11 repelling beads joined by 10 springs into a tree

Classical beads a to k move in a plane. Each of the springs ab, bc, bh, bi, bj, bk, cd, cf, cg, de has the energy r²/2, and each of the 55 pairs of beads adds −ln r, r being their distance. Springs can cross. Enclose the lowest energy E₀.

Bounds are rounded outwards (lower ones down, upper ones up), the best c down, and energies in other dimensions up. Unless stated otherwise, gaps come from the printed bounds.

For any w > 0, −ln r ≥ m(w) − wr²/2 with m = (1 + ln w)/2, and equality at w = 1/r². Giving each pair a weight w leaves Σ m(w) plus a quadratic form in the positions, with the matrix Ω = L − L(w), where L is the springs' graph Laplacian and L(w) that of the weights. So Ω ⪰ 0 proves E₀ ≥ Σ m(w).

Equal weights. The degrees are 1, 6, 4, 2, 1, 1, 1, 1, 1, 1, 1, and det(λ − L) = λ(λ − 1)⁵(λ² − 7λ + 11)(λ³ − 8λ² + 6λ − 1). Its lowest nonzero root, 0.243, must cover the eigenvalue 11w of L(w), so w = 0.02209 (rounded down) and E₀ ≥ −77.35.

Paths. There are 10, 22, 18, 5 pairs at graph distances D = 1, 2, 3, 4. Try w = c/D². By Cauchy–Schwarz a pair's r² is at most D times the sum of r² along a shortest path, so it loads each spring there by c/D, shared equally among such paths. The loads, divided by c, are
bc: 1 + 8/2 + 16/3 + 5/4 = 11.5833
cd: 1 + 4/2 + 8/3 + 5/4 = 6.9167
ab bh bi bj bk: 1 + 5/2 + 3/3 + 1/4 = 4.75
cf cg: 1 + 3/2 + 6/3 = 4.5
de: 1 + 1/2 + 3/3 + 5/4 = 3.75
Loads up to 1 keep Ω ⪰ 0, so c ≈ 0.08633. The unrounded c gives m ≈ −0.7248, −1.4179, −1.8234, −2.1111 and E₀ ≥ −81.82. Testing Ω directly allows c = 0.1543, for −65.85.

Free weights. E is convex in the Gram matrix of the beads, so its minimum in 10 dimensions is easy to find, and its unrounded distances give the best w, here rounded down.
pairs | D | r | w | m | r in 2D
ab bh bi bj bk | 1 | 1.990 | 0.252 | −0.1892 | 1.62–2.13
bc | 1 | 4.263 | 0.055 | −0.9502 | 4.37
cd | 1 | 2.878 | 0.12 | −0.5601 | 2.96
cf cg | 1 | 1.664 | 0.361 | −0.0094 | 1.58
de | 1 | 1.792 | 0.311 | −0.0840 | 1.81
ac ch ci cj ck | 2 | 5.469 | 0.0334 | −1.1996 | 4.38–6.51
ah ai aj ak hi hj hk ij ik jk | 2 | 2.796 | 0.127 | −0.5318 | 1.72–3.61
bd | 2 | 7.001 | 0.0204 | −1.4461 | 7.33
bf bg | 2 | 5.277 | 0.0359 | −1.1635 | 5.27
ce | 2 | 4.669 | 0.0458 | −1.0417 | 4.76
df dg | 2 | 2.895 | 0.119 | −0.5643 | 2.67
fg | 2 | 2.531 | 0.156 | −0.4289 | 2.83
ad dh di dj dk | 3 | 8.098 | 0.0152 | −1.5932 | 7.22–9.46
af ag fh fi fj fk gh gi gj gk | 3 | 6.408 | 0.0243 | −1.3586 | 4.78–7.34
be | 3 | 8.762 | 0.013 | −1.6714 | 9.14
ef eg | 3 | 4.485 | 0.0497 | −1.0009 | 4.30
ae eh ei ej ek | 4 | 9.818 | 0.0103 | −1.7878 | 8.99–11.27
Ω has the diagonal 0.133, 4.58, 2.89, 1.235, 0.479, 0.157, 0.157, 0.133, 0.133, 0.133, 0.133, and exact elimination finds only the positive pivots 0.133, 0.357, 1.28, 0.862, 0.001, 0.0007, 0.0006, 0.004, 0.004, 0.003. So E₀ ≥ −54.42. Weights of 14 digits (0.01 s) give −54.33, and with the best of 150 descents in 2D,
−54.33 ≤ E₀ ≤ −52.80.

Relative to the spring energy, which the virial theorem fixes at 27.5, the gap is 89% with equal weights, 106% with paths, 47% with the best c and 5.6% with free weights. The relaxed optimum spans 7 dimensions (numerically), with Σx² = 138, 4.10, 3.91, 3.91, 3.91, 3.91, 3.20 along its principal axes. The trial has Σx² = 153, 14.0. Of the gap, from unrounded values, 0.4% is the quadratic form Ω, and the tangents lose 99.6%, led by the rows of ah (58.3%), af (15.7%) and ac (9.1%). The best energies found in 1D (−47.16) and in 3D (−53.87) obey the same bound.